A sum of squares for free fermions on an infinite sawtooth chain

The c are fermion operators, and n = c†c. The number of particles is free. H is the sum of h over all shifts of the site numbers by multiples of 2. Enclose the ground-state energy per cell, e₀, for
  (a) h = −(c†₁c₂ + c†₁c₃ + c†₂c₃ + h.c.)
  (b) h = 2n₁ − (c†₁c₂ + c†₁c₃ − 2c†₂c₃ + h.c.)
  (c) h = −n₁ − (2c†₁c₂ + c†₁c₃ − c†₂c₃ + h.c.)

Bounds are rounded outwards (lower ones down, upper ones up). Percentages come from the rounded numbers as printed.

(a) The aim is to write the energy as a constant plus squares A†A, whose means cannot be negative. H is unchanged by complex conjugation and shifts. Average the ground state over the group that these generate, and write ≃ between operators that then have equal means. Then h ≃ −2c†₁c₂ − 2c†₁c₃ − 2c†₂c₃. Take
  A₁ = c₁ + 2c₂ − 3c₃ + 2c₄ + c₅
    A₁†A₁ = n₁ + 4n₂ + 9n₃ + 4n₄ + n₅ + (2c†₁c₂ − 3c†₁c₃ + 2c†₁c₄ + c†₁c₅ − 6c†₂c₃ + 4c†₂c₄ + 2c†₂c₅ − 6c†₃c₄ − 3c†₃c₅ + 2c†₄c₅ + h.c.) ≃ 11n₁ + 8n₂ − 8c†₁c₂ − 12c†₁c₃ + 4c†₁c₄ + 2c†₁c₅ − 8c†₂c₃ + 8c†₂c₄ + 4c†₂c₅
  A₂ = c†₁ + 2c†₂ + 3c†₃ + 2c†₄ + c†₅
    A₂†A₂ = 19 − n₁ − 4n₂ − 9n₃ − 4n₄ − n₅ − (2c†₁c₂ + 3c†₁c₃ + 2c†₁c₄ + c†₁c₅ + 6c†₂c₃ + 4c†₂c₄ + 2c†₂c₅ + 6c†₃c₄ + 3c†₃c₅ + 2c†₄c₅ + h.c.) ≃ 19 − 11n₁ − 8n₂ − 16c†₁c₂ − 12c†₁c₃ − 4c†₁c₄ − 2c†₁c₅ − 16c†₂c₃ − 8c†₂c₄ − 4c†₂c₅
Let W = A₁†A₁ + A₂†A₂, and compare it with the energy term by term:
operator | coefficient in W | in 12h
c†₁c₂ | −8 − 16 = −24 | −24
c†₁c₃ | −12 − 12 = −24 | −24
c†₂c₃ | −8 − 16 = −24 | −24
n₁ | 11 − 11 = 0 | 0
c†₁c₄ | 4 − 4 = 0 | 0
c†₁c₅ | 2 − 2 = 0 | 0
n₂ | 8 − 8 = 0 | 0
c†₂c₄ | 8 − 8 = 0 | 0
c†₂c₅ | 4 − 4 = 0 | 0
1 | 19 | 0
So 12h ≃ W − 19. As ⟨W⟩ ≥ 0, e₀ ≥ −19/12 ≥ −1.5834.

For an upper bound, take the state (unnormalized; a ket lists its sites' occupations, and its own creation operators stand in the order of those sites), repeated every four sites:
  3|1100⟩ + 4|1010⟩ + 4|1001⟩ + 3|0110⟩ + 3|0101⟩ on sites 4, 5, 6 and 7, with ⟨c†₅c₆⟩ = ⟨c†₅c₇⟩ = 12/59, ⟨c†₆c₇⟩ = 25/59, ⟨c†₄c₅⟩ = 24/59
The blocks are created one after another. Between two of them, hopping has mean 0, and densities are independent. For two cells, this gives −4·(12/59) − 2·(25/59) − 2·(24/59) = −146/59 from the hopping. So per cell ⟨h⟩ = −73/59 ≤ −1.2372.

Hence −1.5834 ≤ e₀ ≤ −1.2372, a gap of 28% of the energy that the trial state gains by hopping (1.237 per cell). A ring of 12 sites gives −1.513 (uncertified).

(b) Average as before. Then h ≃ 2n₁ − 2c†₁c₂ − 2c†₁c₃ + 4c†₂c₃. Take
  A₁ = 5c₁ − 6c₂ − 8c₃
    A₁†A₁ = 25n₁ + 36n₂ + 64n₃ − (30c†₁c₂ + 40c†₁c₃ − 48c†₂c₃ + h.c.) ≃ 89n₁ + 36n₂ − 60c†₁c₂ − 80c†₁c₃ + 96c†₂c₃
  A₂ = c†₁ + 6c†₂ − 4c†₃
    A₂†A₂ = 53 − n₁ − 36n₂ − 16n₃ − (6c†₁c₂ − 4c†₁c₃ − 24c†₂c₃ + h.c.) ≃ 53 − 17n₁ − 36n₂ − 12c†₁c₂ + 8c†₁c₃ + 48c†₂c₃
Let W = A₁†A₁ + A₂†A₂:
operator | in W | in 36h
c†₁c₂ | −60 − 12 = −72 | −72
c†₁c₃ | −80 + 8 = −72 | −72
c†₂c₃ | 96 + 48 = 144 | 144
n₁ | 89 − 17 = 72 | 72
n₂ | 36 − 36 = 0 | 0
1 | 53 | 0
So 36h ≃ W − 53. Thus e₀ ≥ −53/36 ≥ −1.4723.

For an upper bound, take the state, repeated every four sites:
  |1100⟩ + 7|1010⟩ − 4|1001⟩ − 5|0110⟩ + 3|0101⟩ + 2|0011⟩ on sites 4, 5, 6 and 7, with ⟨c†₅c₆⟩ = 1/8, ⟨c†₅c₇⟩ = 3/52, ⟨c†₆c₇⟩ = −43/104, ⟨n₅⟩ = 35/104, ⟨c†₄c₅⟩ = −47/104, ⟨n₇⟩ = 29/104
For two cells, this gives −2·(1/8) − 2·(3/52) + 4·(−43/104) + 4·(−47/104) = −199/52 from the hopping and 2·(35/104) + 2·(29/104) = 16/13 from the site terms. So per cell ⟨h⟩ = −135/104 ≤ −1.2980.

Hence −1.4723 ≤ e₀ ≤ −1.2980, a gap of 9.1% of the energy that the trial state gains by hopping (1.913 per cell). A ring of 12 sites gives −1.382.

(c) Average as before. Then h ≃ −n₁ − 4c†₁c₂ − 2c†₁c₃ + 2c†₂c₃. Take
  A₁ = 2c₁ − 2c₂ − c₃ + c₄
    A₁†A₁ = 4n₁ + 4n₂ + n₃ + n₄ − (4c†₁c₂ + 2c†₁c₃ − 2c†₁c₄ − 2c†₂c₃ + 2c†₂c₄ + c†₃c₄ + h.c.) ≃ 5n₁ + 5n₂ − 10c†₁c₂ − 4c†₁c₃ + 4c†₁c₄ + 4c†₂c₃ − 4c†₂c₄
  A₂ = c†₁ − c†₂ + 3c†₃ + 2c†₄
    A₂†A₂ = 15 − n₁ − n₂ − 9n₃ − 4n₄ + (c†₁c₂ − 3c†₁c₃ − 2c†₁c₄ + 3c†₂c₃ + 2c†₂c₄ − 6c†₃c₄ + h.c.) ≃ 15 − 10n₁ − 5n₂ − 10c†₁c₂ − 6c†₁c₃ − 4c†₁c₄ + 6c†₂c₃ + 4c†₂c₄
Let W = A₁†A₁ + A₂†A₂:
operator | in W | in 5h
c†₁c₂ | −10 − 10 = −20 | −20
c†₁c₃ | −4 − 6 = −10 | −10
c†₂c₃ | 4 + 6 = 10 | 10
n₁ | 5 − 10 = −5 | −5
c†₁c₄ | 4 − 4 = 0 | 0
n₂ | 5 − 5 = 0 | 0
c†₂c₄ | −4 + 4 = 0 | 0
1 | 15 | 0
So 5h ≃ W − 15. Thus e₀ ≥ −3.

For an upper bound, take the state, repeated every four sites:
  2|1100⟩ − 5|1010⟩ − 4|1001⟩ − 4|0110⟩ − 3|0101⟩ on sites 3, 4, 5 and 6, with ⟨c†₅c₆⟩ = ⟨c†₃c₄⟩ = 16/35, ⟨n₅⟩ = 41/70, ⟨c†₃c₅⟩ = 4/35, ⟨c†₄c₅⟩ = −1/7, ⟨n₃⟩ = 9/14
For two cells, this gives −8·(16/35) − 2·(4/35) + 2·(−1/7) = −146/35 from the hopping and −41/70 − 9/14 = −43/35 from the site terms. So per cell ⟨h⟩ = −27/10 = −2.7.

Hence −3 ≤ e₀ ≤ −2.7, a gap of 14% of the energy that the trial state gains by hopping (2.086 per cell). A ring of 12 sites gives −2.856.